Slowest relaxation of a stirred mixture of 5 species

N particles react by
A + B ⇌ 2B, k = 3 forward, 1 back
A + C ⇌ B + E, k = 2 forward, 1 back
A + D ⇌ B + E, k = 6 forward, 1 back
A + E ⇌ B + C, k = 9 forward, 2 back
C + D ⇌ C + E, k = 2 forward, 1 back
C + E ⇌ 2D, k = 1 forward, 6 back
C + E ⇌ 2E, k = 2 forward, 3 back
2D ⇌ 2E, k = 4 forward, 1 back
at rates k·nn′/N, or k·n(n − 1)/N for like reactants. Bound the master equation's least nonzero decay rate Δ, over all compositions, as N → ∞.

All bounds are rounded outwards (lower ones down, upper ones up). The percentage width comes from the printed bounds.

Write dp/dt = −Hp/N. Detailed balance holds at A:B:C:D:E = 1:3:3:1:2, so H is similar to a sum of positive terms hᵢⱼ, one for each pair of particles. It conserves n(C) + n(D) + n(E). Two particles: H = [[3,−2], [−3,2]] on AB,BB; H = [[2,0,−1], [0,6,−1], [−2,−6,2]] on AC,AD,BE; H = [[9,−2], [−9,2]] on AE,BC; H = [[2,−1,0,0], [−2,4,−12,−6], [0,−1,20,−2], [0,−2,−8,8]] on CD,CE,DD,EE; and H = 0 on any other pair. So a pair term has norm at most 21.542.

Upper bounds. The fractions obey a′ = −3ab − 2ac − 6ad − 9ae + b² + 2bc + 2be, b′ = 3ab + 2ac + 6ad + 9ae − b² − 2bc − 2be, c′ = −2ac + 9ae − 2bc + be − 3ce + 6d² + 3e², d′ = −6ad + be − 2cd + 3ce − 20d² + 2e², e′ = 2ac + 6ad − 9ae + 2bc − 2be + 2cd + 14d² − 5e². Near an equilibrium, linear observables are eigenfunctions up to an error of order 1/√N, so each nonzero eigenvalue x of the linearized dynamics is at least Δ. Among the species present, its matrix is minus the Jacobian. For absent species it is instead minus the rate matrix of one such particle in that background, which counts as lost when a reaction leaves two of them. A search for equilibria with low x gave these examples. By composition A:B:C:D:E,
1:0:0:0:0 has [[0,0,0,0,0], [0,3,0,0,0], [0,0,2,0,0], [0,0,0,6,0], [0,0,0,0,9]], x(x − 2)(x − 3)(x − 6)(x − 9) = 0, so Δ ≤ 2.
0:0:1:0:0 has [[2,0,0,0,0], [0,2,0,0,0], [0,0,0,0,0], [0,0,0,2,−1], [0,0,0,−2,4]], x(x − 2)²(x² − 6x + 6) = 0, so Δ ≤ 3 − √3 ≤ 1.268.
1:3:0:0:0 has [[9,−3,0,0,0], [−9,3,0,0,0], [0,0,8,0,−12], [0,0,0,6,−3], [0,0,−8,−6,15]]/4, x²(x − 3)(4x² − 29x + 36) = 0, so Δ ≤ (29 − √265)/8 ≤ 1.591.
0:0:3:1:2 has [[30,−10,0,0,0], [−30,10,0,0,0], [0,0,6,−12,−3], [0,0,−4,46,−17], [0,0,−2,−34,20]]/6, x²(3x − 20)(x² − 12x + 19) = 0, so Δ ≤ 6 − √17 ≤ 1.877.
1:3:18:6:12 has [[189,−63,−4,6,3], [−189,63,4,−6,−3], [−72,24,44,−72,−30], [36,−12,−24,282,−105], [36,−12,−20,−210,135]]/40, x²(2000x³ − 35650x² + 184245x − 243567) = 0, so Δ ≤ 2.026.
1:3:6:2:4 has [[69,−23,−4,6,3], [−69,23,4,−6,−3], [−24,8,20,−24,−18], [12,−4,−8,98,−37], [12,−4,−12,−74,55]]/16, x²(128x³ − 2120x² + 10474x − 14181) = 0, so Δ ≤ 2.213.

Lower bounds. H² sums products of pair terms that coincide (≥ 0), share one particle (T) or are disjoint (R ≥ 0). If T + tR ≥ κH for n particles and some fixed t, averaging over the n-subsets of N particles gives T + tR(n − 3)/(N − 3) ≥ κH(N − 2)/(n − 2). For large N the left side is at most H², so Δ ≥ κ/(n − 2). For n = 3, κ is the least generalized eigenvalue away from the zero mode. On the classes of connected states on which H acts:
AAB,ABB,BBB: H = [[6,−2,0], [−6,8,−6], [0,−6,6]], T = [[18,−18,12], [−54,72,−54], [36,−54,42]], (κ − 1)(κ − 9) = 0, κ = 1
AAC,AAD,AAE,ABC,ABD,ABE,BBC,BBD,BBE: H = [[4,0,0,0,0,−1,0,0,0], [0,12,0,0,0,−1,0,0,0], [0,0,18,−2,0,0,0,0,0], [0,0,−18,7,0,0,−2,0,−2], [0,0,0,0,9,0,0,−2,−2], [−4,−12,0,0,0,14,−4,0,−2], [0,0,0,−3,0,−9,6,0,0], [0,0,0,0,−3,0,0,2,0], [0,0,0,−2,−6,−3,0,0,6]], T = [[8,0,0,0,0,−14,4,0,2], [0,72,0,0,0,−18,4,0,2], [0,0,162,−28,0,0,4,0,4], [0,0,−252,52,6,24,−16,0,−18], [0,0,0,2,42,6,0,−12,−14], [−56,−216,0,16,12,128,−36,0,−30], [36,108,54,−24,0,−81,24,0,24], [0,0,0,0,−18,0,0,0,6], [12,36,36,−18,−42,−45,16,12,24]], 3κ⁸ − 78κ⁷ + 572κ⁶ + 146κ⁵ − 13699κ⁴ + 25964κ³ + 47124κ² − 59280κ − 59616 = 0, κ = −4.243
the 12 states connected to ACC: κ = −7.989
CCD,CCE,CDD,CDE,CEE,DDD,DDE,DEE,EEE: H = [[4,−2,0,0,0,0,0,0,0], [−4,8,−12,0,−6,0,0,0,0], [0,−2,24,−1,−2,0,0,0,0], [0,0,−4,6,−2,−36,0,−6,0], [0,−4,−8,−2,16,0,−12,0,−18], [0,0,0,−1,0,60,0,−2,0], [0,0,0,0,−2,0,20,0,−6], [0,0,0,−2,0,−24,0,8,0], [0,0,0,0,−4,0,−8,0,24]], T = [[12,−12,12,0,6,0,0,0,0], [−24,36,−96,24,−72,0,72,0,108], [4,−16,180,−20,−16,0,24,0,36], [0,16,−80,44,−24,−1512,12,36,18], [8,−48,−64,−24,220,72,−48,12,−504], [0,0,0,−42,2,2400,0,−80,0], [0,8,16,2,−8,0,44,0,−78], [0,0,0,12,4,−960,0,32,0], [0,16,32,4,−112,0,−104,0,420]], 7κ⁸ − 514κ⁷ + 11374κ⁶ − 81276κ⁵ − 14692κ⁴ + 1639872κ³ − 1697016κ² − 7145280κ + 5695488 = 0, κ = −3.350
That proves nothing.
For n = 4, t = 1, κ is the least generalized eigenvalue away from the zero mode. On the classes of connected states on which H acts:
AAAB,AABB,ABBB,BBBB: H = [[9,−2,0,0], [−9,14,−6,0], [0,−12,15,−12], [0,0,−9,12]], T + R = [[54,−36,12,0], [−162,216,−144,72], [108,−288,330,−264], [0,108,−198,192]], (κ − 10)(κ² − 25κ + 54) = 0, κ = (25 − √409)/2
the 12 states connected to AAAC: κ = −3.080
the 18 states connected to AACC: κ = −3.898
the 20 states connected to ACCC: κ = −5.780
the 14 states connected to CCCD: κ = −3.031
That proves nothing.

Lower bounds on Δ as n grows. Knabe's version uses only the n-particle gap ε and the pair term's norm, and the other columns are κ/(n − 2):
n | largest matrix | gap ε of H ≥ | Knabe (ε − 21.542)/(n − 2) | t = 0 | t = 1 | t = 100 | seconds
3 | 12 | 1.185 | none | fails (≈ −8.0) | fails (≈ −8.0) | fails (≈ −8.0) | 0.03
4 | 20 | 2.524 | none | fails (≈ −3.5) | fails (≈ −2.9) | fails (≈ −0.89) | 0.04
5 | 30 | 3.917 | none | fails (≈ −2.2) | fails (≈ −1.5) | 0.630 | 0.05
7 | 63 | 6.325 | none | fails (≈ −1.0) | fails (≈ −0.34) | 0.992 | 0.1
10 | 144 | 9.093 | none | fails (≈ −0.31) | 0.260 | 1.184 | 0.4
15 | 396 | 14.96 | none | fails (≈ −0.066) | 0.649 | 1.2591 | 5

So 1.2591 ≤ Δ ≤ 1.268, a width of 0.70% of the upper bound. A worst state (uncertified) at n = 15, t = 100 has mean composition ≈0:≈0:93:5:2%, against 0:0:100:0:0% for the best equilibrium above.